Sums of squares for a spin-½ chain with XXX and Z terms

Each site n ∈ ℤ has a spin ½, with Pauli matrices Xₙ, Yₙ, Zₙ, and

H = Σₙ [XₙXₙ₊₁Xₙ₊₂ − Zₙ].

Bound the ground-state energy per site, e, by writing H as a constant plus squares.

Bounds are rounded outwards (lower ones down, upper ones up). Gaps come from the printed numbers.

Term by term, e ≥ −2. Anticommuting terms do better: (X₁X₂X₃ − Z₁)² = 2, so e ≥ −√2 ≥ −1.415.

A square A†A has a nonnegative mean, and a Pauli string's lies in [−1, 1]. Write ≃ for equality once summed over translates.
A = 5 − 2Z₂ − 2Z₃ − Y₁Y₂X₃ + 4X₂X₃X₄ + Y₂Y₃X₄ has A†A = 51 − 20Z₂ − 20Z₃ − 10Y₁Y₂X₃ + 40X₂X₃X₄ + 10Y₂Y₃X₄ ≃ 51 − 40Z₁ + 40X₁X₂X₃.
The summand of H is then ≃ 0.025 A†A − 1.275, so e ≥ −1.275.

Matrix-product states of bond dimension χ give e ≤ −1.192 (χ = 2), −1.197 (χ = 4) and −1.198 (χ = 8 to 32). The best product state found has −1.1721, which puts the correlation energy at about 0.0259. Gaps to −1.198 below are fractions of that.

A semidefinite program finds the best squares built from all strings, of limited length, in a window of sites, with leftover terms of H bounded by their size:

most factors | most sites spanned | window | strings | e ≥ | gap | time
1 | 1 | 4 | 13 | −2 | 31× | 0.01 s
1 | 1 | 12 | 37 | −2 | 31× | 0.01 s
2 | 2 | 4 | 40 | −1.280 | 317% | 0.02 s
2 | 2 | 10 | 112 | −1.240 | 162% | 0.04 s
2 | 3 | 6 | 100 | −1.248 | 193% | 0.04 s
3 | 3 | 4 | 112 | −1.267 | 266% | 0.03 s
3 | 3 | 6 | 208 | −1.248 | 193% | 0.1 s
2 | 3 | 10 | 184 | −1.227 | 112% | 0.1 s
3 | 3 | 8 | 304 | −1.226 | 108% | 0.6 s
3 | 3 | 12 | 496 | −1.218 | 77% | 4 s
3 | 4 | 6 | 397 | −1.248 | 193% | 0.5 s
4 | 4 | 6 | 640 | −1.248 | 193% | 2 s

So −1.218 ≤ e ≤ −1.198. The lower bound comes from the row (3, 3, 12), by a separate certificate that is not printed. The row (2, 3, 10) falls from −1.227 to −1.234 when the squares may not use Xₙ anywhere, −1.233 without Yₙ, −1.231 without XₙXₙ₊₁, −1.229 without YₙXₙ₊₁, −1.229 without XₙYₙ₊₁, −1.229 without XₙYₙ₊₂, −1.228 without XₙZₙ₊₁ and −1.228 without ZₙXₙ₊₁. Other strings, which it uses no more than these, were not tested.

uncertified mean | best row's optimum | trial state
XₙXₙ₊₁Xₙ₊₂ | −0.625 | −0.611
Zₙ | 0.593 | 0.587